# Squares built from the electrons' equations of motion: one C–C π bond and one unpaired electron of the pentadienyl radical with its C3–C4–C5–H11 dihedral at 65°

The pentadienyl radical (C₅H₇, SMILES C=C[CH]C=C, with its heavy atoms numbered from the left), turned about its C4–C5 bond so that the dihedral C3–C4–C5–H11 is 65° (from 0°). Bond lengths in Å: C3–C4 1.40. We keep 3 electrons in 3 atom-centred combinations of ROHF/6-31G orbitals of the doublet, and freeze the other 34. They are 1 = p(C3), 2 = p(C4), 3 = p(C5). Only the Coulomb integrals (pp|qq) are kept, and the mean field of the others is included in h.

H = Σ h_pq E_pq + ½ Σ (pq|rs) (E_pq E_rs − δ_qr E_ps), where E_pq = a†_p↑ a_q↑ + a†_p↓ a_q↓. It is defined by these rounded integrals, in units of 10 millihartree, with h_pq = h_qp and (pq|rs) = (qp|rs) = (rs|pq). Any others are zero.
h11 = −88, h22 = −97, h33 = −89, h12 = −16, h13 = 1, h23 = −7
(11|11) = 58, (11|22) = 32, (11|33) = 21, (22|22) = 59, (22|33) = 31, (33|33) = 54

Proved bounds are rounded outwards, and the gaps between them come from the printed numbers. Means, estimates and other approximate numbers below are rounded one at a time, so a list of them can miss its exact total in the last digit, and one that shows as zero may just be small. The bounds and gains that are used to compare choices come from unrounded coefficients, so a proof with rounded ones can differ from them. Choices that are combined are tuned again together, so their gains do not simply add.

The aim is to bound the lowest energy E of 3 electrons from below, with one pair of squares for each spin orbital. Write a1 = a_1↑, s1↓ = 2 a†_1↓ a_1↓ − 1, z1 = E_11 − 1, T12 = E_12 + E_21 and |A|² = A†A. In these terms,
H = −190 − 6 z1 − 4.5 z2 − 10 z3 − 16 T12 + T13 − 7 T23 + 29 z1² + 29.5 z2² + 27 z3² + 32 z1 z2 + 21 z1 z3 + 31 z2 z3

## A trial state

For an upper bound use a Gutzwiller state ψ. Start from the determinant with these molecular orbitals, given as unnormalized combinations of orbitals 1 to 3:
two electrons in (20, 14, 9)
one up electron in (−8, −1, 20)
Expand it in occupations of the original orbitals, and multiply each term by g_p for every doubly occupied p, with g = (0.45, 0.95, 0.35).
Summing exactly over its determinants gives, after rounding,
⟨z⟩ ≈ (0.03, −0.03, 0.01), with the variances (0.30, 0.31, 0.05)
⟨T12⟩ ≈ 1.77, ⟨T13⟩ ≈ 0.03, ⟨T23⟩ ≈ 0.47
and E ≤ −212.90.

## The squares

The commutator [a_p, H] is a sum of hops h_pq a_q, plus a_p times the potential of the other electrons. Take an operator of that form, with adjustable coefficients:
B_p = (φ_p + Δ_p s_p↓) a_p + Σ f_pq a_q, with φ_p = v_p + Σ Λ_pq z_q, and both sums over q ≠ p.
If B_p were exactly [a_p, H − μN], and removing an electron from p and adding one to it each cost a sharp energy w, measured from the chemical potential μ, then w a_p + B_p and w a_p† − B_p† would both annihilate the ground state. Scaling w and B_p together only changes the weight of their squares, so our w needn't be that energy. So let G_p be (|w a_p + B_p|² + |w a_p† − B_p†|²)/4w, plus the same with the spins exchanged. Its terms with six fermion operators cancel, and expanding gives
G_p = w/2 + ½ Σ f_pq (1 − Λ_pq/2w) T_pq + Δ_p (2 z_p² − 1) + (1 + Δ_p/w) φ_p z_p + (Σ f_pq² + Δ_p² + φ_p²)/2w ≥ 0.
We allow an f_pq only where h_pq isn't zero. Then f_pq + f_qp ≈ 2 h_pq would pay for a whole hop, though it is usually best to pay for only part. Each Δ_p takes 2 Δ_p z_p² out of the repulsion, and the constant is least when w² ≈ Σ f_pq² + Δ_p² + v_p². Whatever hopping is left over can still be bounded by filling levels, and whatever repulsion is left over can be dropped, so long as it stays positive.

## Using only each orbital's own repulsion

Begin with every Λ = 0. For charges that add up to zero, the repulsion is at least about 11.49 Σ z², so equal Δ could be at most about 5.7. Tuning all the coefficients numerically, and keeping the best of five attempts after rounding, gives
w1 = 16.9, B1 = (0.3 + 8.9 s1↓) a1 − 14.3 a2 + 0.3 a3
w2 = 16.7, B2 = (1.2 + 4.2 s2↓) a2 − 14.2 a1 − 7.8 a3
w3 = 9.5, B3 = (−1.3 + 8.4 s3↓) a3 + 0.2 a1 − 4.4 a2

Expanded and rounded, without the terms that round to zero, these give
G1 ≈ 7.9 + 0.5 z1 − 7.2 T12 + 0.2 T13 + 17.8 z1²
G2 ≈ 12.6 + 1.5 z2 − 7.1 T12 − 3.9 T23 + 8.4 z2²
G3 ≈ 1.2 − 2.4 z3 + 0.1 T13 − 2.2 T23 + 16.8 z3²

What the unrounded G leave is
H − Σ G ≈ −211.7 − 6.5 z1 − 6 z2 − 7.6 z3 − 1.8 T12 + 0.8 T13 − 0.9 T23 + 11.2 z1² + 21.1 z2² + 10.2 z3² + 32 z1 z2 + 21 z1 z3 + 31 z2 z3
Exact elimination shows that its quadratic part W(z), before rounding, is nonnegative for charges that add up to zero, so we can drop the square W(z − m), with the tuned centre m = (0, −0.02, 0.02), which has the same sum as z. With the unrounded coefficients, that leaves a constant of at least −191.04 and a matrix of terms in the E_pq whose eigenvalues, rounded down, are −8.23, −8.15 and −4.3. Filling the lowest gives E ≥ −191.04 − 2·8.23 − 8.15 = −215.65.

The lower bound is at most 2.75 below the upper bound. Evaluating each nonnegative part in ψ shows where that slack lies.

| part | slack |
| --- | --- |
| G1 | 0.57 |
| G2 | 0.77 |
| G3 | 0.88 |
| the dropped square W(z − m) | 0.10 |
| the one-electron part, above its minimum | 0.43 |

## Adding the other orbitals' charges

The Δ are limited by the patterns of charges on which W nearly vanishes, and it is smallest on about (−0.5, 1.0, −0.5). These squares make each charge fluctuate, but say nothing about how different charges are correlated, so the bound acts as if they fluctuated together in the cheapest way. A term Λ_pq lets G_p limit the covariance of z_p and z_q, so it should help most where the covariance that the bound assumes is furthest from that in ψ. The table has every pair. The last column is the gain from allowing that pair's two Λ (computed, allowing several squares for each orbital, and not proved).

| pair | covariance that the bound assumes | in ψ | gain |
| --- | --- | --- | --- |
| 1–2 | −0.27 | −0.28 | 0.40 |
| 1–3 | 0.04 | −0.01 | 0.31 |
| 2–3 | −0.10 | −0.03 | 0.42 |

A pair can help with others though not alone, so we start from all those in the table, and leave out each in turn, smallest gain first, if 90% of their combined gain remains. With several squares still allowed, all the pairs in the table would together gain about 0.42, and 2–3 alone gives 0.42 of that. Tuning again as before, with just one G for each orbital, gives
w1 = 1, B1 = (0.5 s1↓) a1 − 0.8 a2 + 0.1 a3
w2 = 34.4, B2 = (1.1 + 12.5 s2↓ + 21.6 z3) a2 − 28.9 a1 − 10.4 a3
w3 = 14.9, B3 = (−2.1 + 13.4 s3↓ + 2.2 z2) a3 + 0.9 a1 − 6.1 a2

Expanded and rounded, without the terms that round to zero, these give
G1 ≈ 0.5 − 0.4 T12 + 0.1 T13 + z1²
G2 ≈ 20.7 + 1.5 z2 + 0.7 z3 − 14.5 T12 − 3.6 T23 + 25 z2² + 6.8 z3² + 29.4 z2 z3
G3 ≈ 1.5 − 0.3 z2 − 4 z3 + 0.5 T13 − 2.8 T23 + 0.2 z2² + 26.8 z3² + 4.2 z2 z3

What the unrounded G leave is
H − Σ G ≈ −212.6 − 6 z1 − 5.7 z2 − 6.7 z3 − 1.2 T12 + 0.5 T13 − 0.6 T23 + 28 z1² + 4.3 z2² − 6.6 z3² + 32 z1 z2 + 21 z1 z3 − 2.6 z2 z3
Exact elimination shows that its quadratic part W(z), before rounding, is nonnegative for charges that add up to zero, so we can drop the square W(z − m), with the tuned centre m = (0, −0.02, 0.02), which has the same sum as z. With the unrounded coefficients, that leaves a constant of at least −193.61 and a matrix of terms in the E_pq whose eigenvalues, rounded down, are −7.24, −7.18 and −4.64. Filling the lowest gives E ≥ −193.61 − 2·7.24 − 7.18 = −215.27.

The lower bound is at most 2.37 below the upper bound. Evaluating each nonnegative part in ψ shows where that slack lies.

| part | slack |
| --- | --- |
| G1 | 0.04 |
| G2 | 0.62 |
| G3 | 1.30 |
| the dropped square W(z − m) | 0.11 |
| the one-electron part, above its minimum | 0.30 |

## Result

So −215.27 ≤ E ≤ −212.90 is proved for this Hamiltonian. The window is 2.37 wide (about 24 millihartree). Diagonalizing in floating point gives E ≈ −212.92, which isn't part of the proof.

# The same method for one C–H σ bond and one C–O π bond of cyclopropanone with its C4–H8 bond stretched to 1.45 Å

Cyclopropanone (C₃H₄O, SMILES O=C1CC1, with its heavy atoms numbered from the left), with its C4–H8 bond stretched from 1.08 to 1.45 Å. Bond lengths in Å: O–C2 1.19. We keep 4 electrons in 4 atom-centred combinations of RHF/6-31G orbitals, and freeze the other 26. They are 1 = p(O), 2 = p(C2), 3 = sp(C4→H8), 4 = s(H8). Only the Coulomb integrals (pp|qq) are kept, and the mean field of the others is included in h.

H = Σ h_pq E_pq + ½ Σ (pq|rs) (E_pq E_rs − δ_qr E_ps), where E_pq = a†_p↑ a_q↑ + a†_p↓ a_q↓. It is defined by these rounded integrals, in units of 10 millihartree, with h_pq = h_qp and (pq|rs) = (qp|rs) = (rs|pq). Any others are zero.
h11 = −143, h22 = −126, h33 = −137, h44 = −120, h12 = −19, h13 = 2, h23 = −9, h34 = −24
(11|11) = 82, (11|22) = 38, (11|33) = 19, (11|44) = 15, (22|22) = 65, (22|33) = 30, (22|44) = 21, (33|33) = 74, (33|44) = 41, (44|44) = 73

The aim is to bound the lowest energy E of 4 electrons from below, with one pair of squares for each spin orbital. Write a1 = a_1↑, s1↓ = 2 a†_1↓ a_1↓ − 1, z1 = E_11 − 1, T12 = E_12 + E_21 and |A|² = A†A. In these terms,
H = −362 − 30 z1 − 4.5 z2 − 10 z3 − 6.5 z4 − 19 T12 + 2 T13 − 9 T23 − 24 T34 + 41 z1² + 32.5 z2² + 37 z3² + 36.5 z4² + 38 z1 z2 + 19 z1 z3 + 15 z1 z4 + 30 z2 z3 + 21 z2 z4 + 41 z3 z4

## A trial state

For an upper bound use a Gutzwiller state ψ. Start from the determinant with these molecular orbitals, given as unnormalized combinations of orbitals 1 to 4:
two electrons in each of (20, 9, 0, −1) and (0, 3, 17, 20)
Expand it in occupations of the original orbitals, and multiply each term by g_p for every doubly occupied p, with g = (0.5, 0.9, 0.9, 0.55).
Summing exactly over its determinants gives, after rounding,
⟨z⟩ ≈ (0.31, −0.30, 0.04, −0.06), with the variances (0.31, 0.32, 0.34, 0.33)
⟨T12⟩ ≈ 1.77, ⟨T13⟩ ≈ −0.09, ⟨T23⟩ ≈ 0.30, ⟨T34⟩ ≈ 1.86
and E ≤ −425.27.

## Using only each orbital's own repulsion

Begin with every Λ = 0. For charges that add up to zero, the repulsion is at least about 14.2 Σ z², so equal Δ could be at most about 7.1. Tuning all the coefficients numerically, and keeping the best of five attempts after rounding, gives
w1 = 37.8, B1 = (−16.3 + 15.5 s1↓) a1 − 32.8 a2 + 1.9 a3
w2 = 6, B2 = (1.9 + 1.3 s2↓) a2 − 5.2 a1 − 2.2 a3
w3 = 43.3, B3 = (−1.9 + 9.9 s3↓) a3 + 2.1 a1 − 15.8 a2 − 38.9 a4
w4 = 10.1, B4 = (1.1 + 4.3 s4↓) a4 − 9.1 a3

Expanded and rounded, without the terms that round to zero, these give
G1 ≈ 24.4 − 23 z1 − 16.4 T12 + T13 + 31 z1²
G2 ≈ 4.8 + 2.3 z2 − 2.6 T12 − 1.1 T23 + 2.6 z2²
G3 ≈ 33.3 − 2.3 z3 + 1.1 T13 − 7.9 T23 − 19.5 T34 + 19.8 z3²
G4 ≈ 5.8 + 1.6 z4 − 4.6 T34 + 8.6 z4²

What the unrounded G leave is
H − Σ G ≈ −430.3 − 7 z1 − 6.8 z2 − 7.7 z3 − 8.1 z4 + 10 z1² + 29.9 z2² + 17.2 z3² + 27.9 z4² + 38 z1 z2 + 19 z1 z3 + 15 z1 z4 + 30 z2 z3 + 21 z2 z4 + 41 z3 z4
Exact elimination shows that its quadratic part W(z), before rounding, is nonnegative for charges that add up to zero, so we can drop the square W(z − m), with the tuned centre m = (−0.17, 0.1, 0.05, 0.02), which has the same sum as z. With the unrounded coefficients, that leaves a constant of at least −408.9 and a matrix of terms in the E_pq whose eigenvalues, rounded down, are −5.38, −5.37, −5.36 and −5.36. Filling the lowest gives E ≥ −408.9 − 2·5.38 − 2·5.37 = −430.4.

The lower bound is at most 5.13 below the upper bound.

| part | slack |
| --- | --- |
| G1 | 0.84 |
| G2 | 0.26 |
| G3 | 1.36 |
| G4 | 0.16 |
| the dropped square W(z − m) | 2.45 |
| the one-electron part, above its minimum | 0.06 |

## Adding the other orbitals' charges

The Δ are limited by the patterns of charges on which W nearly vanishes, and it is smallest on about (1.0, −0.8, −0.1, −0.1). The table has every pair. The last column is the gain from allowing that pair's two Λ (computed, allowing several squares for each orbital, and not proved).

| pair | covariance that the bound assumes | in ψ | gain |
| --- | --- | --- | --- |
| 1–2 | −0.31 | −0.31 | 0.66 |
| 1–3 | 0.32 | 0.00 | 1.51 |
| 1–4 | −0.27 | 0.00 | 1.33 |
| 2–3 | −0.37 | −0.01 | 1.52 |
| 2–4 | 0.32 | 0.00 | 1.54 |
| 3–4 | −0.33 | −0.32 | 0.89 |

A pair can help with others though not alone, so we start from all those in the table, and leave out each in turn, smallest gain first, if 90% of their combined gain remains. With several squares still allowed, all the pairs in the table would together gain about 2.49, and 1–3 and 2–3 alone give 2.38 of that. With nothing rounded and no margin left for rounding, the whole table would raise the bound from about −430.11 to −427.62 (computed, not proved). Tuning again as before, with just one G for each orbital, gives
w1 = 23.2, B1 = (−10.5 + 10.4 s1↓ − 1.7 z3) a1 − 19.6 a2 + 1.7 a3
w2 = 21.7, B2 = (7.3 + 6.9 s2↓ + 0.8 z3) a2 − 18.4 a1 − 7.7 a3
w3 = 52.4, B3 = (−3.1 + 15.6 s3↓ + 25.1 z1 + 26.7 z2) a3 + 2.9 a1 − 14 a2 − 47.1 a4
w4 = 1, B4 = (0.1 + 0.4 s4↓) a4 − 0.9 a3

Expanded and rounded, without the terms that round to zero, these give
G1 ≈ 14.2 − 15.2 z1 + 0.8 z3 − 9.8 T12 + 0.9 T13 + 20.8 z1² + 0.1 z3² − 2.5 z1 z3
G2 ≈ 15.4 + 9.6 z2 + 0.3 z3 − 9.2 T12 − 3.8 T23 + 13.8 z2² + 1.1 z2 z3
G3 ≈ 36.1 − 1.5 z1 − 1.6 z2 − 4 z3 + 1.1 T13 − 5.2 T23 − 23.6 T34 + 6 z1² + 6.8 z2² + 31.2 z3² + 12.8 z1 z2 + 32.6 z1 z3 + 34.6 z2 z3
G4 ≈ 0.6 + 0.1 z4 − 0.5 T34 + 0.8 z4²

What the unrounded G leave is
H − Σ G ≈ −428.4 − 13.3 z1 − 12.5 z2 − 7 z3 − 6.6 z4 + 14.2 z1² + 11.9 z2² + 5.7 z3² + 35.7 z4² + 25.2 z1 z2 − 11.1 z1 z3 + 15 z1 z4 − 5.7 z2 z3 + 21 z2 z4 + 41 z3 z4
Exact elimination shows that its quadratic part W(z), before rounding, is nonnegative for charges that add up to zero, so we can drop the square W(z − m), with the tuned centre m = (−0.06, 0.18, −0.04, −0.08), which has the same sum as z. With the unrounded coefficients, that leaves a constant of at least −384.06 and a matrix of terms in the E_pq whose eigenvalues, rounded down, are −11.24, −11.23, −11.12 and −11.12. Filling the lowest gives E ≥ −384.06 − 2·11.24 − 2·11.23 = −429.

The lower bound is at most 3.73 below the upper bound.

| part | slack |
| --- | --- |
| G1 | 0.66 |
| G2 | 0.85 |
| G3 | 0.80 |
| G4 | 0.01 |
| the dropped square W(z − m) | 1.14 |
| the one-electron part, above its minimum | 0.26 |
| rounding of the total and of the rows above | 0.01 |

## Result

So −429.00 ≤ E ≤ −425.27 is proved for this Hamiltonian. The window is 3.73 wide (about 37 millihartree). Diagonalizing in floating point gives E ≈ −425.40, which isn't part of the proof.

# The same method for one C–H σ bond and one C–O π bond of cyclopropanone with its C4–H8 bond stretched to 2.50 Å

Cyclopropanone (C₃H₄O, SMILES O=C1CC1, with its heavy atoms numbered from the left), with its C4–H8 bond stretched from 1.08 to 2.50 Å. Bond lengths in Å: O–C2 1.19. We keep 4 electrons in 4 atom-centred combinations of RHF/6-31G orbitals, and freeze the other 26. They are 1 = p(O), 2 = p(C2), 3 = sp(C4→H8), 4 = s(H8). Only the Coulomb integrals (pp|qq) are kept, and the mean field of the others is included in h.

H = Σ h_pq E_pq + ½ Σ (pq|rs) (E_pq E_rs − δ_qr E_ps), where E_pq = a†_p↑ a_q↑ + a†_p↓ a_q↓. It is defined by these rounded integrals, in units of 10 millihartree, with h_pq = h_qp and (pq|rs) = (qp|rs) = (rs|pq). Any others are zero.
h11 = −141, h22 = −122, h33 = −114, h44 = −101, h12 = −19, h13 = 1, h14 = 1, h23 = −8, h34 = −7
(11|11) = 82, (11|22) = 37, (11|33) = 19, (11|44) = 13, (22|22) = 65, (22|33) = 30, (22|44) = 16, (33|33) = 61, (33|44) = 26, (44|44) = 60

The aim is to bound the lowest energy E of 4 electrons from below, with one pair of squares for each spin orbital. Write a1 = a_1↑, s1↓ = 2 a†_1↓ a_1↓ − 1, z1 = E_11 − 1, T12 = E_12 + E_21 and |A|² = A†A. In these terms,
H = −337 − 31 z1 − 6.5 z2 − 8.5 z3 − 16 z4 − 19 T12 + T13 + T14 − 8 T23 − 7 T34 + 41 z1² + 32.5 z2² + 30.5 z3² + 30 z4² + 37 z1 z2 + 19 z1 z3 + 13 z1 z4 + 30 z2 z3 + 16 z2 z4 + 26 z3 z4

## A trial state

For an upper bound use a Gutzwiller state ψ. Start from the determinant with these molecular orbitals, given as unnormalized combinations of orbitals 1 to 4:
two electrons in each of (50, 24, 3, −5) and (1, 5, 22, 50)
Expand it in occupations of the original orbitals, and multiply each term by g_p for every doubly occupied p, with g = (0.45, 0.9, 0.75, 0.2).
Summing exactly over its determinants gives, after rounding,
⟨z⟩ ≈ (0.23, −0.22, −0.06, 0.05), with the variances (0.30, 0.31, 0.16, 0.14)
⟨T12⟩ ≈ 1.75, ⟨T13⟩ ≈ −0.01, ⟨T14⟩ ≈ −0.26, ⟨T23⟩ ≈ 0.38, ⟨T34⟩ ≈ 1.34
and E ≤ −370.47.

## Using only each orbital's own repulsion

Begin with every Λ = 0. For charges that add up to zero, the repulsion is at least about 13.4 Σ z², so equal Δ could be at most about 6.7. Tuning all the coefficients numerically, and keeping the best of five attempts after rounding, gives
w1 = 15.7, B1 = (−6.8 + 8 s1↓) a1 − 12.9 a2 + 0.9 a3 + 1.5 a4
w2 = 25.3, B2 = (6.9 + 8 s2↓) a2 − 20.7 a1 − 11 a3
w3 = 2.6, B3 = (0.5 + 1.6 s3↓) a3 + 0.2 a1 − 1.1 a2 − 1.7 a4
w4 = 17.8, B4 = (−1.2 + 13.6 s4↓) a4 + 1.7 a1 − 11.4 a3

Expanded and rounded, without the terms that round to zero, these give
G1 ≈ 8.8 − 10.3 z1 − 6.5 T12 + 0.5 T13 + 0.8 T14 + 16 z1²
G2 ≈ 17.7 + 9.1 z2 − 10.4 T12 − 5.5 T23 + 16 z2²
G3 ≈ 1 + 0.8 z3 + 0.1 T13 − 0.6 T23 − 0.9 T34 + 3.2 z3²
G4 ≈ 4.3 − 2.1 z4 + 0.9 T14 − 5.7 T34 + 27.2 z4²

What the unrounded G leave is
H − Σ G ≈ −368.8 − 20.7 z1 − 15.6 z2 − 9.3 z3 − 13.9 z4 − 2.2 T12 + 0.5 T13 − 0.6 T14 − 2 T23 − 0.5 T34 + 25 z1² + 16.5 z2² + 27.3 z3² + 2.8 z4² + 37 z1 z2 + 19 z1 z3 + 13 z1 z4 + 30 z2 z3 + 16 z2 z4 + 26 z3 z4
Exact elimination shows that its quadratic part W(z), before rounding, is nonnegative for charges that add up to zero, so we can drop the square W(z − m), with the tuned centre m = (0.16, −0.13, −0.27, 0.24), which has the same sum as z. With the unrounded coefficients, that leaves a constant of at least −293.63 and a matrix of terms in the E_pq whose eigenvalues, rounded down, are −21.64, −19.47, −19.47 and −15.43. Filling the lowest gives E ≥ −293.63 − 2·21.64 − 2·19.47 = −375.85.

The lower bound is at most 5.38 below the upper bound.

| part | slack |
| --- | --- |
| G1 | 0.50 |
| G2 | 1.21 |
| G3 | 0.16 |
| G4 | 0.14 |
| the dropped square W(z − m) | 2.53 |
| the one-electron part, above its minimum | 0.83 |
| rounding of the total and of the rows above | 0.01 |

## Adding the other orbitals' charges

The Δ are limited by the patterns of charges on which W nearly vanishes, and it is smallest on about (−0.6, 1.0, −0.2, −0.2). The table has every pair. The last column is the gain from allowing that pair's two Λ (computed, allowing several squares for each orbital, and not proved).

| pair | covariance that the bound assumes | in ψ | gain |
| --- | --- | --- | --- |
| 1–2 | −0.27 | −0.29 | 0.78 |
| 1–3 | 0.20 | −0.01 | 1.56 |
| 1–4 | −0.16 | 0.00 | 1.16 |
| 2–3 | −0.24 | −0.02 | 1.31 |
| 2–4 | 0.19 | 0.00 | 1.36 |
| 3–4 | −0.15 | −0.13 | 0.54 |

A pair can help with others though not alone, so we start from all those in the table, and leave out each in turn, smallest gain first, if 90% of their combined gain remains. With several squares still allowed, all the pairs in the table would together gain about 2.15, and 1–3 and 2–3 alone give 1.94 of that. With nothing rounded and no margin left for rounding, the whole table would raise the bound from about −375.69 to −373.54 (computed, not proved). Tuning again as before, with just one G for each orbital, gives
w1 = 20, B1 = (−9.3 + 10.4 s1↓ − 5 z3) a1 − 16.1 a2 + 0.9 a3 + 2.1 a4
w2 = 23.9, B2 = (6.7 + 7.4 s2↓ − 0.2 z3) a2 − 19.2 a1 − 11.1 a3
w3 = 17.1, B3 = (2.6 + 12.3 s3↓ + 14 z1 + 15 z2) a3 + 0.4 a1 − 4.4 a2 − 10.3 a4
w4 = 5.4, B4 = (−0.4 + 4.3 s4↓) a4 + 0.6 a1 − 3.2 a3

Expanded and rounded, without the terms that round to zero, these give
G1 ≈ 11.1 − 14.1 z1 + 2.3 z3 − 8.1 T12 + 0.5 T13 + 1.1 T14 + 20.8 z1² + 0.6 z3² − 7.6 z1 z3
G2 ≈ 16.9 + 8.8 z2 − 0.1 z3 − 9.6 T12 − 5.6 T23 + 14.8 z2² − 0.3 z2 z3
G3 ≈ 4.5 + 2.1 z1 + 2.3 z2 + 4.5 z3 + 0.1 T13 − 1.2 T23 − 5.2 T34 + 5.7 z1² + 6.6 z2² + 24.6 z3² + 12.3 z1 z2 + 24.1 z1 z3 + 25.8 z2 z3
G4 ≈ 1.1 − 0.7 z4 + 0.3 T14 − 1.6 T34 + 8.6 z4²

What the unrounded G leave is
H − Σ G ≈ −370.7 − 19 z1 − 17.6 z2 − 15.2 z3 − 15.3 z4 − 1.4 T12 + 0.4 T13 − 0.4 T14 − 1.2 T23 − 0.3 T34 + 14.5 z1² + 11.1 z2² + 5.3 z3² + 21.4 z4² + 24.7 z1 z2 + 2.5 z1 z3 + 13 z1 z4 + 4.5 z2 z3 + 16 z2 z4 + 26 z3 z4
Exact elimination shows that its quadratic part W(z), before rounding, is nonnegative for charges that add up to zero, so we can drop the square W(z − m), with the tuned centre m = (0.11, −0.04, 0.05, −0.12), which has the same sum as z. With the unrounded coefficients, that leaves a constant of at least −299.1 and a matrix of terms in the E_pq whose eigenvalues, rounded down, are −19.47, −18.3, −18.27 and −15.68. Filling the lowest gives E ≥ −299.1 − 2·19.47 − 2·18.3 = −374.64.

The lower bound is at most 4.17 below the upper bound.

| part | slack |
| --- | --- |
| G1 | 0.85 |
| G2 | 1.35 |
| G3 | 0.43 |
| G4 | 0.06 |
| the dropped square W(z − m) | 0.92 |
| the one-electron part, above its minimum | 0.55 |
| rounding of the total and of the rows above | 0.01 |

## Result

So −374.64 ≤ E ≤ −370.47 is proved for this Hamiltonian. The window is 4.17 wide (about 42 millihartree). Diagonalizing in floating point gives E ≈ −370.60, which isn't part of the proof.

# The same method for 4 electrons in 4 orbitals of the cation S=N[C+]1OS1 with its C–S5 bond stretched to 2.50 Å

The cation CNOS₂⁺ (SMILES S=N[C+]1OS1, with its heavy atoms numbered from the left), with its C–S5 bond stretched from 1.73 to 2.50 Å. Bond lengths in Å: S1–N 1.53; N–C 1.19. We keep 4 electrons in 4 atom-centred combinations of RHF/6-31G* orbitals, and freeze the other 48. They are 1 = p(S1), 2 = p(N), 3 = p(C), 4 = p(S5). Only the Coulomb integrals (pp|qq) are kept, and the mean field of the others is included in h.

H = Σ h_pq E_pq + ½ Σ (pq|rs) (E_pq E_rs − δ_qr E_ps), where E_pq = a†_p↑ a_q↑ + a†_p↓ a_q↓. It is defined by these rounded integrals, in units of 5 millihartree, with h_pq = h_qp and (pq|rs) = (qp|rs) = (rs|pq). Any others are zero.
h11 = −257, h22 = −352, h33 = −276, h44 = −233, h12 = −24, h13 = 5, h14 = 2, h23 = −40, h24 = 2, h34 = −10
(11|11) = 96, (11|22) = 61, (11|33) = 37, (11|44) = 22, (22|22) = 150, (22|33) = 74, (22|44) = 32, (33|33) = 125, (33|44) = 43, (44|44) = 95

The aim is to bound the lowest energy E of 4 electrons from below, with one pair of squares for each spin orbital. Write a1 = a_1↑, s1↓ = 2 a†_1↓ a_1↓ − 1, z1 = E_11 − 1, T12 = E_12 + E_21 and |A|² = A†A. In these terms,
H = −849 − 89 z1 − 110 z2 − 59.5 z3 − 88.5 z4 − 24 T12 + 5 T13 + 2 T14 − 40 T23 + 2 T24 − 10 T34 + 48 z1² + 75 z2² + 62.5 z3² + 47.5 z4² + 61 z1 z2 + 37 z1 z3 + 22 z1 z4 + 74 z2 z3 + 32 z2 z4 + 43 z3 z4

## A trial state

For an upper bound use a Gutzwiller state ψ. Start from the determinant with these molecular orbitals, given as unnormalized combinations of orbitals 1 to 4:
two electrons in each of (−17, 1, 8, 50) and (31, 50, 32, 3)
Expand it in occupations of the original orbitals, and multiply each term by g_p for every doubly occupied p, with g = (0.4, 0.85, 0.6, 0.1).
Summing exactly over its determinants gives, after rounding,
⟨z⟩ ≈ (−0.03, 0.28, −0.28, 0.02), with the variances (0.14, 0.35, 0.32, 0.06)
⟨T12⟩ ≈ 0.83, ⟨T13⟩ ≈ −0.13, ⟨T14⟩ ≈ −0.75, ⟨T23⟩ ≈ 1.61, ⟨T24⟩ ≈ 0.09, ⟨T34⟩ ≈ 0.50
and E ≤ −920.83.

## Using only each orbital's own repulsion

Begin with every Λ = 0. For charges that add up to zero, the repulsion is at least about 25.1 Σ z², so equal Δ could be at most about 12.6. Tuning all the coefficients numerically, and keeping the best of five attempts after rounding, gives
w1 = 2, B1 = (0.1 + 1.6 s1↓) a1 − 1.1 a2 + 0.1 a3 + 0.5 a4
w2 = 71.8, B2 = (−24.9 + 19.5 s2↓) a2 − 39.8 a1 − 53.2 a3 − 0.2 a4
w3 = 14, B3 = (6.3 + 6.6 s3↓) a3 + 0.7 a1 − 10.4 a2 − 5.4 a4
w4 = 23.4, B4 = (−3.2 + 20.8 s4↓) a4 + 5.9 a1 − 0.1 a2 − 9.1 a3

Expanded and rounded, without the terms that round to zero, these give
G1 ≈ 0.4 + 0.2 z1 − 0.6 T12 + 0.1 T13 + 0.3 T14 + 3.2 z1²
G2 ≈ 54.1 − 31.7 z2 − 19.9 T12 − 26.6 T23 − 0.1 T24 + 39 z2²
G3 ≈ 8.3 + 9.3 z3 + 0.4 T13 − 5.2 T23 − 2.7 T34 + 13.2 z3²
G4 ≈ 2.9 − 6 z4 + 3 T14 − 0.1 T24 − 4.6 T34 + 41.6 z4²

What the unrounded G leave is
H − Σ G ≈ −914.7 − 89.2 z1 − 78.3 z2 − 68.8 z3 − 82.5 z4 − 3.6 T12 + 4.6 T13 − 1.2 T14 − 8.2 T23 + 2.2 T24 − 2.8 T34 + 44.8 z1² + 36 z2² + 49.3 z3² + 5.9 z4² + 61 z1 z2 + 37 z1 z3 + 22 z1 z4 + 74 z2 z3 + 32 z2 z4 + 43 z3 z4
Exact elimination shows that its quadratic part W(z), before rounding, is nonnegative for charges that add up to zero, so we can drop the square W(z − m), with the tuned centre m = (0.02, 0.18, −0.23, 0.03), which has the same sum as z. With the unrounded coefficients, that leaves a constant of at least −589 and a matrix of terms in the E_pq whose eigenvalues, rounded down, are −86.62, −86.52, −86.29 and −66.95. Filling the lowest gives E ≥ −589 − 2·86.62 − 2·86.52 = −935.28.

The lower bound is at most 14.45 below the upper bound.

| part | slack |
| --- | --- |
| G1 | 0.21 |
| G2 | 2.69 |
| G3 | 1.21 |
| G4 | 0.85 |
| the dropped square W(z − m) | 7.76 |
| the one-electron part, above its minimum | 1.73 |

## Adding the other orbitals' charges

The Δ are limited by the patterns of charges on which W nearly vanishes, and it is smallest on about (−0.6, 1.0, −0.8, 0.4). The table has every pair. The last column is the gain from allowing that pair's two Λ (computed, allowing several squares for each orbital, and not proved).

| pair | covariance that the bound assumes | in ψ | gain |
| --- | --- | --- | --- |
| 1–2 | −0.19 | −0.07 | 2.25 |
| 1–3 | 0.16 | −0.04 | 3.60 |
| 1–4 | −0.08 | −0.03 | 1.47 |
| 2–3 | −0.28 | −0.27 | 2.14 |
| 2–4 | 0.14 | −0.01 | 3.20 |
| 3–4 | −0.11 | −0.02 | 1.90 |

A pair can help with others though not alone, so we start from all those in the table, and leave out each in turn, smallest gain first, if 90% of their combined gain remains. With several squares still allowed, all the pairs in the table would together gain about 4.10, and 1–3 and 2–4 alone give 3.76 of that. Tuning again as before, with just one G for each orbital, gives
w1 = 13.2, B1 = (10.8 s1↓ − 2.6 z3) a1 − 7.1 a2 + 0.7 a3 + 2.3 a4
w2 = 64.9, B2 = (−22.8 + 18.5 s2↓ − 6.5 z4) a2 − 35.2 a1 − 48.2 a3 + 0.6 a4
w3 = 25.5, B3 = (11.9 + 12.6 s3↓ − 10.6 z1) a3 + 1.5 a1 − 18.9 a2 − 8.7 a4
w4 = 20.9, B4 = (−3.1 + 19.3 s4↓ − 0.4 z2) a4 + 3.6 a1 + 0.2 a2 − 7.1 a3

Expanded and rounded, without the terms that round to zero, these give
G1 ≈ 2.3 − 3.6 T12 + 0.4 T13 + 1.2 T14 + 21.6 z1² + 0.3 z3² − 4.7 z1 z3
G2 ≈ 48 − 29.3 z2 + 2.3 z4 − 17.6 T12 − 24.1 T23 + 0.3 T24 + 37 z2² + 0.3 z4² − 8.4 z2 z4
G3 ≈ 14.6 − 4.9 z1 + 17.8 z3 + 0.9 T13 − 9.5 T23 − 4.4 T34 + 2.2 z1² + 25.2 z3² − 15.8 z1 z3
G4 ≈ 1.8 + 0.1 z2 − 6 z4 + 1.8 T14 + 0.1 T24 − 3.6 T34 + 38.6 z4² − 0.8 z2 z4

What the unrounded G leave is
H − Σ G ≈ −915.8 − 84.1 z1 − 80.8 z2 − 77.3 z3 − 84.8 z4 − 2.9 T12 + 3.7 T13 − T14 − 6.5 T23 + 1.6 T24 − 2.1 T34 + 24.2 z1² + 38 z2² + 37 z3² + 8.6 z4² + 61 z1 z2 + 57.6 z1 z3 + 22 z1 z4 + 74 z2 z3 + 41.1 z2 z4 + 43 z3 z4
Exact elimination shows that its quadratic part W(z), before rounding, is nonnegative for charges that add up to zero, so we can drop the square W(z − m), with the tuned centre m = (0.02, 0.07, −0.12, 0.03), which has the same sum as z. With the unrounded coefficients, that leaves a constant of at least −584.15 and a matrix of terms in the E_pq whose eigenvalues, rounded down, are −86.88, −86.73, −86.67 and −71.36. Filling the lowest gives E ≥ −584.15 − 2·86.88 − 2·86.73 = −931.37.

The lower bound is at most 10.54 below the upper bound.

| part | slack |
| --- | --- |
| G1 | 1.79 |
| G2 | 2.49 |
| G3 | 3.05 |
| G4 | 0.98 |
| the dropped square W(z − m) | 0.98 |
| the one-electron part, above its minimum | 1.24 |
| rounding of the total and of the rows above | 0.01 |

## Result

So −931.37 ≤ E ≤ −920.83 is proved for this Hamiltonian. The window is 10.54 wide (about 53 millihartree). Diagonalizing in floating point gives E ≈ −921.57, which isn't part of the proof.